Free energy of the spin-½ XXZ model on the square lattice at T = 3

The infinite square lattice has a site at each integer (x,y). Bonds join sites that differ by (1,0) or (0,1). Each site has Pauli matrices X, Y, Z, and H is the sum of −XᵢXⱼ − YᵢYⱼ − (1/2) ZᵢZⱼ over bonds. Bound f = −T ln tr e^(−H/T) per site.

Bounds are rounded outwards (lower ones down, upper ones up). Gaps and their scale Δ come from the printed numbers, and Δ is rounded up.

Cover the lattice with copies of a tile of N sites. The product of their Gibbs states gives Nf ≤ −T ln tr e^(−H_tile/T) + ⟨cut bonds⟩ (Gibbs–Bogoliubov). For a lower bound, put bonds related by H's symmetries in one class, and divide each coupling in the tile by the share of its class that the tiles keep. H is then the mean of that tiling's symmetric images, and as f is concave in H, Nf is at least the scaled tile's free energy.

The tile 1 = (0,0), 2 = (0,1), repeated by (1,0) and (0,2), has these levels, with Sᶻ = ΣZᵢ/2.
Sᶻ = 0: on ↑↓, ↓↑, [1/2, −2; −2, 1/2] gives −3/2, 5/2
Sᶻ = ±1: −1/2
The trace is e^(1/2) + 2e^(1/6) + e^(−5/6) ≈ 4.446, and the cut bonds average zero, so f ≤ −2.2380. Scaling 1–2 by 4 makes the trace e^(2) + 2e^(2/3) + e^(−10/3) ≈ 11.32, so f ≥ −3.6399.

The tile 1 = (0,−1), 2 = (0,0), 3 = (0,1), repeated by (1,0) and (0,3), has these levels.
Sᶻ = ±1/2: on ↑↑↓, ↑↓↑, ↓↑↑, [0, −2, 0; −2, 1, −2; 0, −2, 0] gives (1 − √33)/2, 0, (1 + √33)/2
Sᶻ = ±3/2: −1
The trace is 2e^(0.79) + 2e^(1/3) + 2 + 2e^(−1.12) ≈ 9.851, so f ≤ −2.2875. Scaling 1–2, 2–3 by 3 makes the trace 2e^(2.3723) + 2e^(1) + 2 + 2e^(−3.37) ≈ 28.95, so f ≥ −3.3656.

The tile 1 = (0,−1), 2 = (1,−1), 3 = (0,0), 4 = (1,0), repeated by (2,0) and (0,2), has these levels.
Sᶻ = 0: on ↑↑↓↓, ↑↓↑↓, ↑↓↓↑, ↓↑↑↓, ↓↑↓↑, ↓↓↑↑, [0, 0, −2, −2, 0, 0; 0, 0, −2, −2, 0, 0; −2, −2, 2, 0, −2, −2; −2, −2, 0, 2, −2, −2; 0, 0, −2, −2, 0, 0; 0, 0, −2, −2, 0, 0] gives 1 − √33, 0 (×3), 2, 1 + √33
Sᶻ = ±1: on ↑↑↑↓, ↑↑↓↑, ↑↓↑↑, ↓↑↑↑, [0, −2, −2, 0; −2, 0, 0, −2; −2, 0, 0, −2; 0, −2, −2, 0] gives −4, 0 (×2), 4
Sᶻ = ±2: −2
The trace is e^(1.5815) + 2e^(4/3) + 2e^(2/3) + 7 + e^(−2/3) + 2e^(−4/3) + e^(−2.248) ≈ 24.491, so f ≤ −2.3987. Scaling 1–2, 1–3, 2–4, 3–4 by 2 makes the trace e^(3.16304) + 2e^(8/3) + 2e^(4/3) + 7 + e^(−4/3) + 2e^(−8/3) + e^(−4.50) ≈ 67.427, so f ≥ −3.1583.

These are the bounds from the most compact tiles found, with times that leave out that search.
N | bonds kept | f ≥ | f ≤ | time
2 | 1 of 4 | −3.6399 | −2.2380 | <0.01 s
3 | 2 of 6 | −3.3656 | −2.2875 | <0.01 s
4 | 4 of 8 | −3.1583 | −2.3987 | <0.01 s
6 | 7 of 12 | −3.0398 | −2.4494 | 0.01 s
8 | 10 of 16 | −2.9905 | −2.4748 | 0.03 s
9 | 12 of 18 | −2.9482 | −2.5007 | 0.05 s
11 | 15 of 22 | −2.9301 | −2.5090 | 0.6 s
12 | 17 of 24 | −2.9088 | −2.5264 | 3 s

Now order the sites by y, then x. Give each a shield, a few earlier sites, and let h be its bonds to earlier sites. By strong subadditivity, f is at least the mean over sites of ⟨h⟩ − T[S(site and shield) − S(shield)]. Each term alone is at least −T ln λmax(R), where R is e^(−h/T) traced over the site.
(0,0) has the earlier neighbours (−1,0), (0,−1), and R has eigenvalues 2.000, 2.497 (×2), 2.857. Its shield then grows by (1,−1), (2,−1), (3,−1), (−2,0).
So −3 ln(2.857) gives f ≥ −3.15. The Markov entropy decomposition instead minimizes that mean over density matrices that agree wherever their images under H's symmetries overlap, with shields grown to k sites. Its gap to the best tiling's f ≤ −2.5264 is given relative to Δ = 0.655, the most that the best lower bound lets f lie below −T ln 2.
k | unknown averages | f ≥ | gap/Δ | time
2 | 4 | −2.9301 | 62% | 0.07 s
3 | 15 | −2.7826 | 39% | 0.08 s
4 | 61 | −2.7500 | 34% | 0.2 s
5 | 252 | −2.7460 | 34% | 0.7 s
6 | 827 | −2.7338 | 32% | 10 s

These are some uncertified averages in the density matrices that attain those bounds, with a dash where none of them holds the sites.
average | k = 2 | k = 3 | k = 6
⟨XX⟩ on (0,0), (1,0) | 0.366 | 0.330 | 0.297
⟨ZZ⟩ on (0,0), (1,0) | 0.023 | 0.036 | 0.044
⟨XX⟩ on (0,0), (1,−1) | 0.552 | 0.289 | 0.180
⟨XX⟩ on (−1,0), (1,−1) | – | 0.485 | 0.115

For comparison, the high-temperature series −T ln 2 − (9/4)T⁻¹ + T⁻² + (41/32)T⁻³ is no bound. It is set beside the bounds on f here.
T | k = 5 ≥ | tiles ≤ | series
12 | −8.499 | −8.445 | −8.498
6 | −4.510 | −4.403 | −4.500
3 | −2.746 | −2.526 | −2.671
3/2 | −2.211 | −1.791 | −1.716
3/4 | −2.144 | −1.592 | 1.295